Blume–Capel model on the Shastry–Sutherland lattice, with J₁, J₂, J₃, J₄, h and D

The infinite Shastry–Sutherland lattice has sites (1,−2), (−2,−1), (2,1), (−1,2), repeated with periods (6,0) and (0,6), with metric R² = x² + y². Each site has a spin S = 0 or ±1, and H = Σ J SᵢSⱼ + Σ D Sᵢ² − Σ h Sᵢ, counting each pair once, with couplings labelled by symmetry class.

class | R² | example | pairs per site
1 | 8 | (4,−1) to (2,1) | 1/2
2 | 10 | (2,1) to (−1,2) | 2
3 | 20 | (−2,−1) to (2,1) | 1
4 | 32 | (1,−2) to (5,2) | 1/2

Bound the ground-state energy per site, E₀, for (J₁, J₂, J₃, J₄, h, D) = (12, 8, 2, 1, 31, 8), (−6, 1, 1, 2, 6, 1) and (−4, 3, 1, 3, 17, 3).

With spatial averages M = ⟨S⟩, Q = ⟨S²⟩ and C = ⟨SᵢSⱼ⟩, the energy per site is E = (1/2)J₁C₁ + 2J₂C₂ + J₃C₃ + (1/2)J₄C₄ − hM + DQ. An inequality that holds in every state of a small cluster can be averaged over all the cluster's symmetry images. That makes it a linear constraint on these moments in any configuration, periodic or not. Below, a, b, c, … are the values on a cluster's sites, in order, and brackets give the classes of their pairs. Each step adds a constraint that the last optimum violates, and minimizes E again. The steps were picked from a wider search, with the final certificate known.

For (12, 8, 2, 1, 31, 8), E = −31M + 8Q + 6C₁ + 16C₂ + 2C₃ + (1/2)C₄. Term by term, E ≥ −111/2 at the moments (M, Q, C₁, C₂, C₃, C₄) = (1, 0, −1, −1, −1, −1).
On the site a (2,1), the integer N = a has ⟨N⟩ = M and ⟨N²⟩ = Q, so N(N−1) ≥ 0 gives L₁ = −M + Q ≥ 0. It was −1 at the last optimum; now linear programming gives E ≥ −95/2 at (1, 1, −1, −1, −1, −1).
On (2,1), (−1,2) [in class 2], (a+b)(a+b−1) ≥ 0 gives L₂ = −M + Q + C₂ ≥ 0. It was −1; now E ≥ −63/2 at (1, 1, −1, 0, −1, −1).
On (4,−1), (2,1) [in class 1], (a+b−1)(a+b−2) ≥ 0 gives L₃ = 1 − 3M + Q + C₁ ≥ 0. It was −2; now E ≥ −43/2 at (1/3, 1, −1, −2/3, −1, −1).
On the sites of L₃, (a+b)(a+b−1) ≥ 0 gives L₄ = −M + Q + C₁ ≥ 0. It was −1/3; now E ≥ −21 at (1/2, 1, −1/2, −1/2, −1, −1).
On (−2,−1), (2,1) [in class 3], (a+b−1)(a+b−2) ≥ 0 gives L₅ = 1 − 3M + Q + C₃ ≥ 0. It was −1/2; now E ≥ −20 at (1/2, 1, −1/2, −1/2, −1/2, −1).
On (1,−2), (5,2) [in class 4], (a+b−1)(a+b−2) ≥ 0 gives L₆ = 1 − 3M + Q + C₄ ≥ 0. It was −1/2; now E ≥ −79/4 at (1/2, 1, −1/2, −1/2, −1/2, −1/2).
On the triangle a (2,1), b (−1,2), c (1,4) [bc in class 1; ab, ac in 2], (a+b+c−1)(a+b+c−2) ≥ 0 gives L₇ = 2 − 9M + 3Q + 2C₁ + 4C₂ ≥ 0. It was −5/2; now E ≥ −27/2 at (1/3, 1, 1/3, −2/3, −1, −1).
On the square a (1,−2), b (−2,−1), c (2,1), d (−1,2), add these lines, whose means follow the arrows:
  −(a + b + c + d) → −4M
  ab + ac + bd + cd → 4C₂
  ad + bc → 2C₃
Over 3⁴ states the least sum is −2, so L₈ = 1 − 2M + 2C₂ + C₃ ≥ 0. It was −2; now E ≥ −19/2 at (1/3, 1, −2/3, −1/6, 0, −1).
On the rhombus a (1,−2), b (4,−1), c (2,1), d (5,2), add:
  −3(a + d) − 6(b + c) → −18M
  2(b² + c²) → 4Q
  4bc → 4C₁
  2(ab + ac + bd + cd) → 8C₂
  ad → C₄
Over 3⁴ states the least sum is −5, so L₉ = 5 − 18M + 4Q + 4C₁ + 8C₂ + C₄ ≥ 0. It was −2; now E ≥ −17/2 at (9/11, 1, 1, 1/11, 5/11, 1).
The certificate is E + 17/2 = 2L₇ + 2L₈ + (1/2)L₉, in which no term is negative. From above, a search of periodic cells suggests S = −1 where y ≡ 1, 5 mod 9; otherwise S = +1 (12-site cell). Per cell SᵢSⱼ sums to −2 over 6, −8 over 24, 4 over 12 and 6 over 6 pairs, and the moments are (1/3, 1, −1/3, −1/3, 1/3, 1), so E₀ = −17/2.
Relative to the ordering energy (a uniformly random configuration’s energy minus this one’s), 16/3 + 17/2 = 83/6, the gap went 340%, 282%, 166%, 94%, 90%, 83%, 81%, 36%, 7.2%, 0, and dropping one constraint reopens it to 8.3% (L₇), 29% (L₈) or 7.2% (L₉). The simpler choice of S = +1 where x ≡ 1 mod 3; otherwise S = 0 (4-site cell) has moments (1/2, 1/2, 0, 1/4, 0, 0), so the certificate's nonzero term is L₈ = 1/2, and it lies 2·(1/2) = 1 above the lower bound.

For (−6, 1, 1, 2, 6, 1), E = −6M + Q − 3C₁ + 2C₂ + C₃ + C₄. With L₁ to L₉, E ≥ −110/19 at (15/19, 1, 1, 2/19, 7/19, 7/19).
On the sites of L₂, −a − b + ab ≥ −1 in all 3² states, so L₁₀ = 1 − 2M + C₂ ≥ 0. It was −9/19; now E ≥ −28/5 at (3/5, 1, 1, 1/5, −1/5, −1/5).
On the sites of L₆, −a − b + ab ≥ −1 in all 3² states, so L₁₁ = 1 − 2M + C₄ ≥ 0. It was −2/5; now E ≥ −11/2 at (1/2, 1/2, 1, 0, 0, 0).
On a (1,−2), b (−2,−1), c (2,1), d (−1,2), e (5,2), f (1,4), g (−2,5), add:
  −g − 2(d + f) − 3e − 4(a + b + c) → −20M
  −2df → −2C₁
  2(ab + ac + bd + ce + cf) + dg → 11C₂
  2(ad + bc + ef) → 6C₃
  2ae → 2C₄
  bg − de → 0, in a further class 6, with R² = 36
  be − eg → 0, in a further class 7, with R² = 58
Over 3⁷ states the least sum is −11, so L₁₂ = 11 − 20M − 2C₁ + 11C₂ + 6C₃ + 2C₄ ≥ 0. It was −1; now E ≥ −16/3 at (5/9, 5/9, 1, 1/9, 1/9, 1/9).
On the sites of L₃, (a−b)(a−b−1) ≥ 0 gives L₁₃ = Q − C₁ ≥ 0. It was −4/9; now E ≥ −5 at (2/3, 1, 1, 1/3, 0, 1/3).
On the sites of L₅, −a − b + ab ≥ −1 in all 3² states, so L₁₄ = 1 − 2M + C₃ ≥ 0. It was −1/3; now E ≥ −44/9 at (5/9, 1, 1, 1/9, 1/9, 1/9).
The certificate is E + 44/9 = (7/9)L₁₀ + (7/9)L₁₁ + (1/9)L₁₂ + L₁₃ + (1/3)L₁₄ + (16/9)(1 − C₁). Take S = −1 at (−7,−4), (−5,−2), (4,−1), (2,1), (10,5), (8,7), (−1,8), (1,10); otherwise S = +1, with periods (18,0), (0,18) (36-site cell). Per cell SᵢSⱼ sums to 18 over 18, 8 over 72, 4 over 36 and 2 over 18 pairs, which matches the optimum, so E₀ = −44/9.
Relative to the ordering energy, 2/3 + 44/9 = 50/9, the gap went 16%, 13%, 11%, 8.0%, 2.0%, 0, and dropping one constraint reopens it to 7.0% (L₁₀), 5.6% (L₁₁), 2.0% (L₁₂), 8.0% (L₁₃) or 2.0% (L₁₄). For general couplings the multipliers are (11h − 8J₂ − 22J₃ − 11J₄)/18 on L₁₀, (7J₄ + 2h − 8J₂ − 4J₃)/18 on L₁₁, (4J₂ + 2J₃ + J₄ − h)/18 on L₁₂, D on L₁₃, (J₃ + h − 4J₂ − J₄)/3 on L₁₄ and (2h − 9J₁ − 8J₂ − 4J₃ − 2J₄ − 18D)/18 on (1 − C₁). Varying h alone, the proof holds for 5 ≤ h ≤ 8. Below 5 the structure is beaten by S = −1 where y ≡ 1, 8 mod 9; otherwise S = +1 (12-site cell), with moments (1/3, 1, 1, −1/3, 1/3, −1/3). Above 8 it is beaten by S = +1 everywhere, with moments (1, 1, 1, 1, 1, 1).

For (−4, 3, 1, 3, 17, 3), E = −17M + 3Q − 2C₁ + 6C₂ + C₃ + (3/2)C₄. With L₁ to L₁₄, E ≥ −8 at (1/2, 1/2, 1/2, 0, 0, 0).
On (1,−2), (−1,2), (1,4) [bc in 1; ab in 3; ac in 6], (a+b−c)(a+b−c−1) ≥ 0 gives −M + 3Q − 2C₁ + 2C₃ − 2C₆ ≥ 0. On (1,−2), (8,1), (1,4) [ac in 6; ab, bc in 7], (a−b+c)(a−b+c−1) ≥ 0 gives −M + 3Q + 2C₆ − 4C₇ ≥ 0. On a (1,−2), b (−2,−1), c (2,1), d (−1,2), e (5,2) [ab, ac, bd, cd, ce in 2; ad, bc in 3; ae in 4; de in 6; be in 7], N = a+b+c+d+e has ⟨N⟩ = 5M and ⟨N²⟩ = 5Q + 10C₂ + 4C₃ + 2C₄ + 2C₆ + 2C₇, so (N−3)(N−4) ≥ 0 gives 12 − 35M + 5Q + 10C₂ + 4C₃ + 2C₄ + 2C₆ + 2C₇ ≥ 0. Adding these three with weights 3, 1 and 2 cancels C₆ and C₇ and leaves 24 − 74M + 22Q − 6C₁ + 20C₂ + 14C₃ + 4C₄ ≥ 0, or L₁₅ = 12 − 37M + 11Q − 3C₁ + 10C₂ + 7C₃ + 2C₄ ≥ 0. It was −5/2; now E ≥ −139/18 at (7/9, 7/9, 7/9, 5/9, 5/9, 5/9).
The certificate is E + 139/18 = (1/9)L₁ + (44/9)L₁₀ + (23/18)L₁₁ + (5/3)L₁₃ + (2/9)L₁₄ + (1/9)L₁₅. Take S = 0 at (−7,−4), (−5,−2), (4,−1), (2,1), (10,5), (8,7), (−1,8), (1,10); otherwise S = +1, with periods (18,0), (0,18) (36-site cell). Per cell SᵢSⱼ sums to 14 over 18, 40 over 72, 20 over 36 and 10 over 18 pairs, which matches the optimum, so E₀ = −139/18.
Relative to the ordering energy, 2 + 139/18 = 175/18, the gap went 2.9%, 0, and dropping one constraint reopens it to 24% (L₁₀), 3.9% (L₁₁), 7.3% (L₁₃), 0.29% (L₁₄) or 2.9% (L₁₅). Dropping just L₁ costs nothing. As C₂ = 5/9 − (16/9)L₁ − (11/9)L₁₀ − (4/9)L₁₁ − (2/3)L₁₃ − (14/9)L₁₄ + (2/9)L₁₅, any configuration within ε of E₀ has 5/9 − 16ε ≤ C₂ ≤ 5/9 + 2ε.

The searches whose results were kept took 1 s.